A moment hierarchy for spins 3/2 on a polyhedron of 4 triangles, 4 pentagons and 6 hexagons

All 22 sites have spin s = 3/2. H = Σ J Sᵢ·Sⱼ over 34 bonds:
J = 1 on the path 1–2–…–22, 1–6, 1–10, 2–18, 3–20, 4–20, 5–22, 7–15, 8–13, 9–13, 11–17, 12–14, 16–22, 19–21
It has 1.8×10¹³ states and 8 site symmetries. Enclose its ground-state energy E₀.

Bounds are rounded outwards (lower ones down, upper ones up). Gaps and percentages come from the printed bounds.

Luttinger–Tisza. As a matrix, J + diag(μ) ⪰ 0 for μ = 2.99 on {1,6,16,17}, 2.94 on {2,5,7,10,11,15,18,22}, 2.07 on {3,4,8,9,12,14,19,21} and 1.44 on {13,20}. Then H + ½Σ μSᵢ² is a sum of squares, and E₀ ≥ −½Σ μ s(s+1) = −½(4×2.99×3.75 + 8×2.94×3.75 + 8×2.07×3.75 + 2×1.44×3.75) ≥ −102.975. With s² instead, unentangled states have ⟨H⟩ ≥ −61.785.

Or split H into solvable pieces and their symmetry images, and add up the minima. S(A) sums the spins on the sites A:
  0.5 S₂·S(1,3,18) ≥ −0.5×(3/2)×(9/2 + 1) = −4.125 [8 images]
  0.5 S₂·S(1,3) ≥ −0.5×(3/2)×(3 + 1) = −3 [8 images]
  0.5 S(3,4,20)² ≥ 0.5×(1/2)×(3/2) = 0.375; likewise S(8,9,13)², S(12,13,14)² and S(19,20,21)²
  S₁·S₆ ≥ −(3/2)×(3/2 + 1) = −3.75; likewise S₁₆·S₁₇
Pairs in several pieces get their full J: 2×0.5 = 1 on 1–2, 2–3, 2–18 (and pairs equivalent by symmetry). Subtract the squares' s(s+1) terms, 6×3.75 = 22.5. So E₀ ≥ −8×4.125 − 8×3 + 4×0.375 − 2×3.75 − 22.5 = −85.5. Luttinger–Tisza's optimum would make 0.5 S₂·S(1,3,18) ≈ −5.5, below its minimum.

Matrix-product states of spin 0 keeping 10, 30, 100 and 300 multiplets (54 s) certify E₀ ≤ −72.888, −73.760, −73.854 and −73.867. From below, minimize ⟨H⟩ over moments that obey ⟨O†O⟩ ≥ 0 for O in a growing span of operators, and two commutator conditions that any ground state meets. Quadratics are Sᵢ·Sⱼ, Sᵢ×Sⱼ and the symmetric traceless tensors SᵢᵃSⱼᵇ (also with i = j). Gaps are relative to the best trial energy, −73.867:
  the identity and the 22 spins, which is Luttinger–Tisza with the best μ (39 moments, <0.1 s): E₀ ≥ −102.967, gap 39%
  + quadratics on the 34 bonds (403 moments, 0.3 s): E₀ ≥ −76.444, gap 3.5%
  + quadratics on 94 pairs within distance 2 (1659 moments, 4 s): E₀ ≥ −75.612, gap 2.4%
  + ⟨[H, Sᵢ·Sⱼ×Sₖ]⟩ = 0 on connected sites (1659 moments, 3 s): E₀ ≥ −75.601, gap 2.3%
  + ⟨[O†, [H, O]]⟩ ≥ 0 on bonds (1659 moments, 3 s): E₀ ≥ −75.595, gap 2.3%
So −3.4362 ≤ E₀/22 ≤ −3.3575. Entanglement gains at least −61.785 + 73.867 = 12.082, and the enclosure's width, 1.728, is 14% of that.

The quadratics gain 27.355 in reaching −75.612. That bound falls to −78.032 (9% of the gain lost) without Sᵢ·Sⱼ, falls to −93.040 (64% of the gain lost) without Sᵢ×Sⱼ and falls to −75.616 (under 1% of the gain lost) without the tensors.

Uncertified mean ⟨Sᵢ·Sⱼ⟩ in the last relaxation (trial state in brackets), for 66 of the 231 pairs:
  distance 1: −2.59 (−2.56) on 8 pairs like 1–2, −2.62 (−2.60) on 2 pairs like 1–6, −2.65 (−2.62) on 8 pairs like 2–3, −2.48 (−2.48) on 4 pairs like 2–18, −2.05 (−2.09) on 4 pairs like 3–4, −1.29 (−1.12) on 8 pairs like 3–20
  distance 2: 1.88 (1.88) on 8 pairs like 1–3
  distance 3: −1.79 (−1.79) on 8 pairs like 1–4
  distance 4: 1.72 (1.71) on 8 pairs like 1–14
  distance 5: −1.66 (−1.68) on 8 pairs like 2–14
The pieces' gap of 16% arises as the trial state's unrounded correlations give 0.5 S₂·S(1,3,18) ≈ −3.83 against −4.125, 0.5 S₂·S(1,3) ≈ −2.59 against −3, 0.5 S(3,4,20)² ≈ 1.30 against 0.375 and S₁·S₆ ≈ −2.6 against −3.75.

With ⟨H⟩ at most the trial energy, quadratics and commutators certify that in any ground state ⟨Sᵢ·Sⱼ⟩, averaged over the 8 pairs like 3–20, is in [−1.76, −0.66], out of [−3.75, 2.25]. Likewise S(S+1) ≤ 18.5, so the total spin is at most 3.